Stability against breakup of a biexciton with hole masses 10 and 1 and electron masses 3 and 1

Four point charges move in continuous three-dimensional space, with H = Σ pᵢ²/2mᵢ + Σᵢ<ⱼ qᵢqⱼ/rᵢⱼ and ħ = 1. Particles 1 to 4 have charges +1, −1, +1, −1 and masses 10, 3, 1, 1. E is the bottom of the spectrum, at zero total momentum. Labels such as 12 name groups of particles. Is there a bound state, and by how much?

All bounds are rounded outwards (lower ones down, upper ones up). Percentages come from the printed numbers and, except the first trial function's, are rounded down.

By the HVZ theorem the continuum starts at the lowest breakup into two fragments. A trial energy proves binding only against lower bounds on those. A fragment with no attraction counts as 0, and a pair with attraction −g/r and ν = 1/mᵢ + 1/mⱼ has −g²/(2ν). Triples are bounded below by a verified local energy (Barta) or by their pairs. Upper bounds come from Gaussians or from their own breakups. Rounded outwards:
12: g = 1, ν = 13/30, energy [−1.153847, −1.153846]
14: g = 1, ν = 1.1, energy [−0.454546, −0.454545]
23: g = 1, ν = 4/3, energy −0.375
34: g = 1, ν = 2, energy −0.25
123: [−1.155440, −1.153846], not shown to be below its pair 12
124: [−1.155580, −1.153846], not shown to be below its pair 12
134: [−0.455260, −0.454545], not shown to be below its pair 14
234: [−0.375825, −0.375000], not shown to be below its pair 23

The breakups are:
fragments | their charges | energy
12 + 34 | 0, 0 | [−1.403847, −1.403846]
124 + 3 | −1, +1 | [−1.155580, −1.153846]
123 + 4 | +1, −1 | [−1.155440, −1.153846]
14 + 23 | 0, 0 | [−0.829546, −0.829545]
134 + 2 | +1, −1 | [−0.455260, −0.454545]
234 + 1 | −1, +1 | [−0.375825, −0.375000]
13 + 24 | +2, −2 | 0
The lowest is 12 + 34.

A first trial function is exp(−Σ aᵢⱼrᵢⱼ²), with a₁₂ = 1.5, a₁₄ = 0.0016, a₂₃ = 0.0011, a₃₄ = 0.070 and the rest zero. Its kinetic energy is (3/2)Σaν ≈ (3/2)(1.5 × 13/30 + 0.0016 × 1.1 + 0.0011 × 4/3 + 0.070 × 2) ≈ 1.190. Each ⟨1/r⟩ is √(8/(πΩ)), where Ω is the pair's resistance in a network of conductances aᵢⱼ: Ω₁₂ = 0.6664, Ω₁₃ = 375.5, Ω₁₄ = 372.8, Ω₂₃ = 375.6, Ω₂₄ = 373.0, Ω₃₄ = 14.15. The potential energy is −1.955 + 0.08235 − 0.08265 − 0.08234 + 0.08263 − 0.4242 ≈ −2.379. The total, about −1.189, is 15% short of −1.403847.

Sums of such Gaussians, with every aᵢⱼ locally optimized as a random search adds terms, under a growing cap on their widths, give in ball arithmetic the upper bounds U. Margins are relative, and rounded down.
Gaussians | U | margin below −1.403847 | seconds
1 | −1.1888 | −15.4% | 0.07
3 | −1.3584 | −3.24% | 0.3
8 | −1.3990 | −0.346% | 0.7
20 | −1.403281 | −0.0404% | 1.6
60 | −1.403747 | −0.00713% | 3.2
200 | −1.403794 | −0.00378% | 12
With one Gaussian, this search didn't improve on the function above.

The best U stays 5.2×10⁻⁵ above the fragments' upper bound, with ⟨r₂₄⟩ = 110 in the last trial state. So no binding is found, though these bounds don't exclude it. A separate splitting of H into triples gives E ≥ −1.4329, so the binding energy is at most 0.0291.